Pairing of 18 active neutrons in orbits of a spherical Nilsson potential: quasi-spin bounds

Above a frozen core, the model keeps five levels (1s1/2, 0d3/2, 0f7/2, 1p3/2, 0f5/2) at ε = 0, 0.5, 5.3, 7.9, 8.6 MeV, with room for Ω = 1, 2, 4, 2, 3 time-reversed pairs. All 18 neutrons are paired (seniority 0). With p_j pairs in level j, and S₊ = Σ S_j₊ creating a pair in any state,
H = p₂ + 10.6 p₃ + 15.8 p₄ + 17.2 p₅ − G S₊S₋, G = 4 MeV.
Bound the lowest energy E in this sector.

Bounds are rounded outwards (lower ones down, upper ones up), and the terms that go into them to the safe side. Gaps come from the printed numbers, unless stated otherwise.

The levels are quasi-spins 1/2, 1, 2, 1, 3/2, with S_j₊S_j₋ = p_j(Ω_j − p_j + 1). The Fermi sea p = (1, 2, 4, 2, 0) gives E ≤ 76 − 4·(1·1 + 2·1 + 4·1 + 2·1) = 40. The total quasi-spin is ≤ 6, so its Casimir gives S₊S₋ ≤ 9·4 = 36 and E ≥ 76 − 4·36 = −68. The state φ that attains 36 fills each level to 3/4, and has energy (3/4)·127.6 − 144 ≤ −48.3.

Cauchy–Schwarz. Here the hole ordering S₊S₋ = S₋S₊ + 6 does better. With weights w = 0.07, 0.14, 0.33, 0.18, 0.28 of sum 1, S₋S₊ ≤ Σ S_j₋S_j₊/w_j, so H ≥ Σ f_j(p_j) − 24 with convex f_j:
f₁ = −(4/0.07)(p + 1)(1 − p), increments 57.1
f₂ = p − (4/0.14)(p + 1)(2 − p), increments 1.0, 58.1
f₃ = 10.6 p − (4/0.33)(p + 1)(4 − p), increments −13.6, 10.6, 34.8, 59.1
f₄ = 15.8 p − (4/0.18)(p + 1)(2 − p), increments 15.8, 60.2
f₅ = 17.2 p − (4/0.28)(p + 1)(3 − p), increments 2.9, 31.5, 60.1
The 9 smallest increments end at 58.1 (next: 59.1) and give p = (1, 2, 3, 1, 2), so E ≥ 0 + 2 − 16.69 − 28.65 − 8.46 − 24 ≥ −75.8.

Pair vibrations (RPA). Close the lowest three levels, with seven pairs and energy 44.4. Let b = S_j₋/√Ω_j above and S_j₊/√Ω_j below. Then b†b is at most the number of excitations and [b, b†] ≤ 1, so Bogoliubov's sum of squares for true bosons, if stable, still bounds H from below. Give the bosons the coupling 0.26, and bound the other 3.74 of G by the Casimir. The modes solve
1/z + 2/(z − 1) + 4/(z − 10.6) + 2/(15.8 − z) + 3/(17.2 − z) = 1/0.26.
At z = 14.46 the left side is at most 0.070 + 0.149 + 1.037 + 1.493 + 1.095 < 1/0.26, so this chemical potential is stable, and the roots below that are ≤ 0.16, 1.61 and 12.26. Their shifts from the closed levels give the zero-point energy, and the two extra pairs count at the chemical potential, so E ≥ 44.4 + 2·14.46 − (0.16 − 0) − (1.61 − 1) − (12.26 − 10.6) − 3.74·36 ≥ −63.8.

Two-level pieces. Write H as a sum of four pieces, each with one step of the spectrum and a share of G, so that E is at least the sum of their minima. With q pairs above level k, a piece is tridiagonal in q, for two quasi-spins that Perron–Frobenius makes maximal.
k | piece | quasi-spins | q | lowest ≥
1 | 1 q − 0.12 S₊S₋ | 1/2, 11/2 | 8 to 9 | 3.837
2 | 9.6 q − 2.04 S₊S₋ | 3/2, 9/2 | 6 to 9 | −10.165
3 | 5.2 q − 1.48 S₊S₋ | 7/2, 5/2 | 2 to 5 | −34.709
4 | 1.4 q − 0.36 S₊S₋ | 9/2, 3/2 | 0 to 3 | −10.039
Piece 1 has diagonal (4.04, 5.76) and off-diagonal −0.12·(√27). Shifted by −3.837, its pivots are 0.203, 0.0077 > 0.
Piece 2 has diagonal (2.52, 16.2, 38.04, 68.04) and off-diagonal −2.04·(√63, 8, √27). Shifted by 10.165, its pivots are 12.7, 5.70, 1.45, 0.66 > 0.
Piece 3 has diagonal (−11.8, −15.48, −13.24, −5.08) and off-diagonal −1.48·(√63, √96, √75). Shifted by 34.709, its pivots are 22.9, 13.2, 5.55, 0.0039 > 0.
Summing all four, E ≥ −51.08.

Barta. No off-diagonal element of H is positive, so E is at least the least local energy Hψ/ψ of any ψ > 0. With the amplitude Π x_j^p_j on each placement of the 9 pairs, Hψ/ψ = Σ 2ε_j p_j − G[9 + (Σ p_j/x_j)(Σ (Ω_j − p_j) x_j)]. For x = 1, 0.9898, 0.8252, 0.7374, 0.7136, the five lowest of the 28 fillings p and the highest are
(1, 2, 4, 0, 2): 78.8 − 4·(9 + 10.67062·2.1884) ≥ −50.607
(0, 0, 4, 2, 3): 125.6 − 4·(9 + 11.76358·2.9796) ≥ −50.604
(1, 0, 3, 2, 3): 115 − 4·(9 + 11.55176·2.8048) ≥ −50.602
(1, 2, 4, 2, 0): 76 − 4·(9 + 10.580153·2.1408) ≥ −50.600
(1, 2, 1, 2, 3): 95.8 − 4·(9 + 11.14871·2.4756) ≥ −50.599
(0, 2, 4, 2, 1): 93.2 − 4·(9 + 10.9815·2.4272) ≥ −49.418
So E ≥ −50.607.

The projected BCS state (S₁₊ + 0.98 S₂₊ + 0.81 S₃₊ + 0.73 S₄₊ + 0.71 S₅₊)⁹|0⟩/9! has a squared norm of about 5.25, the t⁹ coefficient of (1 + t) (1 + 0.9604 t)² (1 + 0.6561 t)⁴ (1 + 0.5329 t)² (1 + 0.5041 t)³. It has ⟨p⟩ ≈ 0.829, 1.64, 3.02, 1.42, 2.09 and, from unrounded values, Σ 2ε_j⟨p_j⟩ ≤ 92.002 and ⟨S₊S₋⟩ ≥ 35.56117, so E ≤ 92.002 − 4·35.56117 ≤ −50.242. Barta's least and greatest local energies Hψ/ψ for a converged ψ > 0 (28 components, 10 ms) give −50.246 ≤ E ≤ −50.245, with ⟨p⟩ ≈ 0.829, 1.65, 3.03, 1.42, 2.08. That upper bound is a gain of 90.245 MeV on the sea, of which this projected state misses 0.0033%.

The column G = 4 gives the gap from each lower bound above to −50.245, as a share of that gain. The other two use their own gains, and retuned, unrounded bounds.
method | G = 1 | G = 4 | G = 16 | time
Casimir | 96% | 20% | 4.6% | <1 ms
Cauchy–Schwarz | 43% | 28% | 23% | 50 ms
bosons | 49% | 15% | 3.6% | 0.1 s
two-level pieces | 14% | 0.93% | 0.054% | 70 ms
Barta | 5.2% | 0.40% | 0.026% | 30 ms